Two-sided bounds on the π ionization energies of NH₂CHCHCHCHCHNH

C₅H₈N₂ is the planar all-trans zigzag NH₂–CH–CH–CH–CH–CH–NH, numbered 1 to 7 in that order. Its chain bonds lie in the yz plane at ±30° to +y, with the even atoms towards +z, and all its angles are 120°, with the zigzag continued by the H on N7. It has N1–C2 = 1.37, C2–C3 = 1.37, C3–C4 = 1.44, C4–C5 = 1.37, C5–C6 = 1.45, C6–N7 = 1.28, N–H = 1.01 and C–H = 1.09 Å. Ĥ is the Coulomb Hamiltonian of 8 π electrons (44 more are frozen) in 7 orbitals: π₁² π₂² π₃² π₄² of Hartree–Fock (RHF) in cc-pVDZ, and the 3 virtual π combinations closest to the STO-3G space. Its rounded integrals define a finite-basis problem, not the continuum one. Energies are in eV, with totals counted from E(RHF) = −302.859 Eh. The Fock levels are π₁ −14.02 (52% on N1), π₂ −12.49 (32% on C6), π₃ −10.40, π₄ −7.07 (27% on C5), π₅ 5.07 (25% on C4), π₆ 8.78 (27% on C6) and π₇ 11.45. Percentages are uncertified weights of orbitals on atoms and, below, of vectors in excitations i → a of the RHF determinant (only the largest are listed).

ψ is the lowest of 490 ¹A′ states (in Cs). Bound the vertical ionization energies I₁ ≤ I₂ ≤ …, counted within each symmetry, to ²A″ states of C₅H₈N₂⁺ in the same orbitals, with trial spaces of up to n + 1 holes and n particles (1h, 2h1p, …) and sharp floors under higher levels. Bounds are rounded outwards. Widths are taken from the printed bounds; other table entries, intermediate steps and diagnostics use unrounded values.

As exceptions, the intervals for I + ε and comparisons between bounds come from the printed numbers. In the tables, the Ritz value θ₁ is an upper bound, and so is rounded up.

A converged Temple bound fixes ψ's energy at −2.0188. Counted from there, Ritz values θ_j are upper bounds on I_j. Let W be the Gram matrix of their residuals, with W₁₁ = σ₁². Let β_m be level m + 1, rounded down after an untimed diagonalization and proved by a Cholesky factorization, so that I_(m+1) ≥ β_m. If θ_m < β_m, the eigenvalues of the m×m matrix θ_j δ_jk − W_jk/√((β_m − θ_j)(β_m − θ_k)) are lower bounds on I₁ to I_m (Lehmann; Temple for m = 1).

²A″ has 784 states, beginning with 87% π₄ hole, 71% π₃ hole, 60% π₂ hole and 53% π₄² → π₅, and β₁ = 9.70, β₂ = 11.34 and β₃ = 12.32. The bare π₄ hole has θ = 7.075 + 2.019, and 26% of its variance is from 2h1p terms; its largest part is 9.2% π₃ π₄ → π₅. At 3h2p, θ₁ = 7.090, θ₂ = 9.912, W₁₁ = 4.313, W₂₂ = 6.327 and |W₁₂| = 0.5222. Temple gives I₁ ≥ 7.090 − 4.313/(9.70 − 7.090) ≈ 5.43. For m = 2 the diagonal is 7.090 − 4.313/4.250 = 6.08 and 9.912 − 6.327/1.428 = 5.48, and the coupling 0.5222/√(4.250×1.428) = 0.212, so I₁ ≥ 5.41 and I₂ ≥ 6.14.
space | size | ms | θ₁ | σ₁ | I₁ ≥ (m = 1) | I₁ ≥ (m = 2) | I₁ ≥ (m = 3) | I₂ without β₁ | I₃ without β₂
1h | 4 | 2 | 9.10 | 6.29 | −56.11 | – | – | ≤ 12.43 | ≤ 14.51
2h1p | 52 | 3 | 8.33 | 5.48 | −13.62 | −86.52 | – | [−1.43, 11.06] | ≤ 12.65
3h2p | 244 | 8 | 7.10 | 2.08 | 5.43 | 5.41 | 1.96 | [6.27, 9.92] | [7.31, 11.60]
4h3p | 540 | 33 | 7.02 | 1.39 | 6.29 | 6.51 | 6.62 | [8.82, 9.75] | [10.00, 11.39]
5h4p | 732 | 67 | 6.971 | 0.301 | 6.937 | 6.950 | 6.953 | [9.652, 9.703] | [11.22, 11.36]
6h5p | 780 | 79 | 6.9697 | 0.139 | 6.9625 | 6.9652 | 6.9660 | [9.6919, 9.7006] | [11.335, 11.349]
At 6h5p, m = 3 is 1.9 times as tight as Temple. At 3h2p, m = 3 is 3.1 times looser than Temple.

The best bounds, including those from β, compare with Koopmans' theorem (ε is the Fock level, as rounded) as follows, for the distinct tabulated levels enclosed to within 2 eV:
state | largest part | I | width/I | Koopmans' −ε | I + ε
1 ²A″ | 87% π₄ hole | [6.9660, 6.9697] | 0.053% | 7.07 | [−0.1040, −0.1003]
2 ²A″ | 71% π₃ hole | [9.70, 9.7006] | 0.0062% | 10.40 | [−0.7000, −0.6994]
3 ²A″ | 60% π₂ hole | [11.34, 11.349] | 0.079% | 12.49 | [−1.150, −1.141]